Proving Temple's hypothesis for ¹A₁, ³B₂ and ¹B₂ in Be₂H⁷⁺ (isosceles triangle with apex angle 90°, R = 0.8 bohr)

Two electrons move in the continuum around fixed nuclei: Be(1) and Be(2) are each a distance R from H, at an angle of 90°, where R = 0.8. In atomic units Ĥ = h₁ + h₂ + 1/r₁₂, with h = −∇²/2 − 4/r_Be(1) − 1/r_H − 4/r_Be(2). Energies omit the nuclear repulsion, 2·4/0.8 + 16/1.1314 ≈ 24.142. The point group is C2v, with Be(1) at (0, 0.57, −0.06), H at (0, 0, 0.50) and Be(2) at (0, −0.57, −0.06). In each of the sectors ¹A₁ (totally symmetric), ³B₂ (transforming like y) and ¹B₂, the levels are E₀ ≤ E₁ ≤ …, with each multiplet counted once. How much repulsion must a bound on E₁ keep for Temple's inequality to bound E₀?

Bounds are rounded outwards (lower ones and ρ down, upper ones up). Gaps and widths come from the printed numbers, and the gaps are rounded up.

For a normalized ψ of K symmetrized correlated Gaussians, λ = ⟨Ĥ⟩ is an upper bound and r = (Ĥ − λ)ψ is the residual. If λ < ρ ≤ E₁, then (Ĥ − E₀)(Ĥ − ρ) ≥ 0, which gives Temple's E₀ ≥ λ − ‖r‖²/(ρ − λ). Even with half its kinetic energy, h is certified to stay above −23. So with T the electrons' kinetic energy and any s > 0, Ĥ + c ≥ (T + s)/2 for c = 46 + s/2. Dividing the product by Ĥ + c discounts the residual's short wavelengths, and gives the weighted bound E₀ ≥ λ − μ(ρ + c)/(ρ − λ) for a certified μ ≥ 2⟨r|(T + s)⁻¹|r⟩. Both norms are rounded up far enough to cover the rounding of λ.

The states of h below −1.96 are counted by the eigenvalues above 1 of its Birman–Schwinger kernel. Expanding that in 1950 Sturmians, with a bound on the rest, shows that eigenvalue number 30 is at most 0.98, so there are only 29: 12×a₁ + 7×b₂ + 7×b₁ + 3×a₂. Gaussian orbitals |i⟩ approximate those, and 3×a₁ + 2×b₂ + a₂ + b₁ more, marked °, allow for correlation. Bounds on their residuals prove h ≥ Σ eᵢ|i⟩⟨i| − 1.96(1 − P), where P projects on all 36. These are the main ones used below, with their radius about the centre of charge, their mean inverse distance from each kind of centre (which shows where they sit) and their e:

orbital | √⟨r²⟩ | ⟨1/r_Be(1)⟩ | ⟨1/r_H⟩ | e
1a₁ | 0.635 | 2.36 | 1.42 | −13.455
1b₂ | 0.702 | 2.60 | 1.23 | −12.217
2a₁ | 0.885 | 1.25 | 2.01 | −7.033
3a₁ | 0.96 | 1.40 | 1.04 | −5.882
2b₂ | 1.3 | 0.98 | 0.98 | −4.674
3b₂ | 1.5 | 0.93 | 0.71 | −4.485
6a₁ | 1.9 | 0.65 | 0.82 | −3.461
12a₁ | 3.3 | 0.40 | 0.47 | −2.072
8b₂° | 1.6 | 1.40 | 1.15 | −0.952
9b₂° | 1.6 | 1.94 | 0.92 | −0.661
15a₁° | 1.7 | 1.28 | 1.44 | −0.400

Without repulsion a configuration has its bare energy, the sum of its e. A state with an electron outside P is only known to lie above −13.455 − 1.96 = −15.415, a ceiling on every bound from these orbitals. Bazley's projection restores part of the repulsion: by Cauchy–Schwarz, 1/r₁₂ is at least the operator that is (Q r₁₂ Q)⁻¹ on a set Q of configurations and 0 elsewhere, so that replacement lowers every level. A bound is set either by an eigenvalue of the matrix inside Q or by something left outside. Q starts from the lowest two configurations. Each later step adds the lowest one outside if that holds the bound down, and otherwise the one that gains most at that step. The first few give a certificate: with their bare energies D on a diagonal and a rounded matrix M ≥ Q r₁₂ Q, completing squares in D + M⁻¹ − x leaves as many negative ones as there are eigenvalues below x. That is done with the exact M⁻¹ and shown rounded, without terms under 0.0005, and rounding M and x can leave it a little below the table's row for the same configurations. The conclusions use each table's last row, and not these short certificates. Each table also shows how far below λ the two bounds on E₀ fall with that ρ, rounded up.

¹A₁ has 15·16/2 (a₁⊗a₁) + 9·10/2 (b₂⊗b₂) + 8·9/2 (b₁⊗b₁) + 4·5/2 (a₂⊗a₂) = 211 configurations. With K = 256 (48 s), λ = −25.4127626, ‖r‖² = 0.992, s = 10, c = 51 and μ = 3.24×10⁻⁶.

added to Q | its bare energy | ρ set by | ρ | ρ − λ | Temple gap | weighted gap
nothing |  | (1b₂)² | −24.434 | 0.9787626 | 1.02 | 0.0000880
(1a₁)² | −13.455 − 13.455 = −26.910 | (1b₂)² | −24.434 | 0.9787626 | 1.02 | 0.0000880
(1b₂)² | −12.217 − 12.217 = −24.434 | Q's matrix | −23.016 | 2.3967626 | 0.414 | 0.0000379
1a₁ 3a₁ | −13.455 − 5.882 = −19.337 | Q's matrix | −22.975 | 2.4377626 | 0.407 | 0.0000373
1b₂ 3b₂ | −12.217 − 4.485 = −16.702 | Q's matrix | −22.956 | 2.4567626 | 0.404 | 0.0000370
1b₂ 9b₂° | −12.217 − 0.661 = −12.878 | Q's matrix | −22.939 | 2.4737626 | 0.402 | 0.0000368
1a₁ 2a₁ | −13.455 − 7.033 = −20.488 | Q's matrix | −22.925 | 2.4877626 | 0.399 | 0.0000366
all 211 |  | Q's matrix | −22.749 | 2.6637626 | 0.373 | 0.0000344

Dropping the repulsion already gives ρ > λ. For the first three, with x = −22.978:

rows of M | rows of M⁻¹, to four decimals | diagonal of D + M⁻¹ − x
0.810  −0.305  0.071 | 1.4213  0.4956  −0.0018 | −2.5107
−0.305  0.874  −0.200 | 0.4956  1.3711  0.2357 | −0.0849
0.071  −0.200  1.014 | −0.0018  0.2357  1.0328 | 4.6738

The quadratic form is about 4.674(v₃ + 0.050v₂)² − 2.511(v₁ − 0.197v₂)² + 0.0010v₂². Outside Q nothing is below 1a₁ 2a₁ at −20.488, so E₁ ≥ −22.978, against the table's −22.975.

³B₂ has 15·9 (a₁⊗b₂) + 8·4 (b₁⊗a₂) = 167 configurations. With K = 128 (13 s), λ = −24.7156788, ‖r‖² = 1.50, s = 10, c = 51 and μ = 8.89×10⁻⁶.

added to Q | its bare energy | ρ set by | ρ | ρ − λ | Temple gap | weighted gap
nothing |  | 1b₂ 2a₁ | −19.250 | 5.4656788 | 0.275 | 0.0000517
1a₁ 1b₂ | −13.455 − 12.217 = −25.672 | 1b₂ 2a₁ | −19.250 | 5.4656788 | 0.275 | 0.0000517
1b₂ 2a₁ | −12.217 − 7.033 = −19.250 | Q's matrix | −18.328 | 6.3876788 | 0.235 | 0.0000455
1b₂ 6a₁ | −12.217 − 3.461 = −15.678 | Q's matrix | −18.312 | 6.4036788 | 0.235 | 0.0000454
2a₁ 3b₂ | −7.033 − 4.485 = −11.518 | Q's matrix | −18.303 | 6.4126788 | 0.234 | 0.0000454
1b₂ 15a₁° | −12.217 − 0.400 = −12.617 | Q's matrix | −18.296 | 6.4196788 | 0.234 | 0.0000453
1b₂ 12a₁ | −12.217 − 2.072 = −14.289 | Q's matrix | −18.288 | 6.4276788 | 0.234 | 0.0000453
all 167 |  | Q's matrix | −18.245 | 6.4706788 | 0.232 | 0.0000451

Dropping the repulsion already gives ρ > λ. For the first three, with x = −18.313:

rows of M | rows of M⁻¹, to four decimals | diagonal of D + M⁻¹ − x
1.151  −0.075  0.005 | 0.8728  0.0609  0.0042 | −6.4862
−0.075  1.090  −0.208 | 0.0609  0.9407  0.1000 | 0.0037
0.005  −0.208  1.953 | 0.0042  0.1000  0.5227 | 3.1577

The quadratic form is about −6.486(v₁ − 0.009v₂ − 0.001v₃)² + 3.158(v₃ + 0.032v₂)² + 0.0011v₂². Outside Q nothing is below 1a₁ 2b₂ at −18.129, so E₁ ≥ −18.313, against the table's −18.312.

¹B₂ has 15·9 (a₁⊗b₂) + 8·4 (b₁⊗a₂) = 167 configurations. With K = 256 (47 s), λ = −23.2889587, ‖r‖² = 1.02, s = 10, c = 51 and μ = 3.95×10⁻⁶.

added to Q | its bare energy | ρ set by | ρ | ρ − λ | Temple gap | weighted gap
nothing |  | 1b₂ 2a₁ | −19.250 | 4.0389587 | 0.253 | 0.0000311
1a₁ 1b₂ | −13.455 − 12.217 = −25.672 | 1b₂ 2a₁ | −19.250 | 4.0389587 | 0.253 | 0.0000311
1b₂ 2a₁ | −12.217 − 7.033 = −19.250 | Q's matrix | −18.273 | 5.0159587 | 0.204 | 0.0000258
1b₂ 6a₁ | −12.217 − 3.461 = −15.678 | Q's matrix | −18.254 | 5.0349587 | 0.203 | 0.0000257
1b₂ 15a₁° | −12.217 − 0.400 = −12.617 | Q's matrix | −18.245 | 5.0439587 | 0.203 | 0.0000257
1b₂ 12a₁ | −12.217 − 2.072 = −14.289 | Q's matrix | −18.235 | 5.0539587 | 0.202 | 0.0000257
1a₁ 8b₂° | −13.455 − 0.952 = −14.407 | Q's matrix | −18.226 | 5.0629587 | 0.202 | 0.0000256
all 167 |  | Q's matrix | −18.180 | 5.1089587 | 0.200 | 0.0000254

Dropping the repulsion already gives ρ > λ. For the first three, with x = −18.255:

rows of M | rows of M⁻¹, to four decimals | diagonal of D + M⁻¹ − x
0.542  −0.078  −0.011 | 1.8665  0.1455  0.0263 | −5.5505
−0.078  1.039  −0.212 | 0.1455  0.9956  0.1090 | 0.0006
−0.011  −0.212  1.951 | 0.0263  0.1090  0.5246 | 3.1016

The quadratic form is about −5.551(v₁ − 0.026v₂ − 0.005v₃)² + 3.102(v₃ + 0.035v₂)² + 0.0006v₂². Outside Q nothing is below 1a₁ 2b₂ at −18.129, so E₁ ≥ −18.255, against the table's −18.254.

Below, E₀ is enclosed by λ and the smallest gap. Separate Ritz calculations bound E₁ from above. The width of E₀'s enclosure is given relative to the ionization energy (the ion's ground energy, from a separate trial function, less this level's upper bound: −13.449 + 25.412 = 11.963 for ¹A₁, −13.449 + 24.715 = 11.266 for ³B₂, −13.449 + 23.288 = 9.839 for ¹B₂).

sector | leading configurations of E₀ → E₁ (uncertified) | E₀ | width | E₁ | E₁ − E₀
¹A₁ | (1a₁)² (92%) → (1b₂)² (91%) | [−25.4127970, −25.4127626] | 0.00029% | [−22.749, −22.534] | [2.663, 2.879]
³B₂ | 1a₁ 1b₂ (over 99%) → 1b₂ 2a₁ (97%) | [−24.7157239, −24.7156788] | 0.00040% | [−18.245, −18.208] | [6.470, 6.508]
¹B₂ | 1a₁ 1b₂ (98%) → 1b₂ 2a₁ (90%) | [−23.2889841, −23.2889587] | 0.00026% | [−18.18, −18.115] | [5.108, 5.174]

The second Ritz value of ψ's Gaussians, −18.045 in ³B₂ and −17.929 in ¹B₂, is above E₁ and would be a false ρ. The lowest triplet is ³B₂, as the same methods give ³A₁ ≥ −19.466, ³B₁ ≥ −18.901 and ³A₂ ≥ −17.683.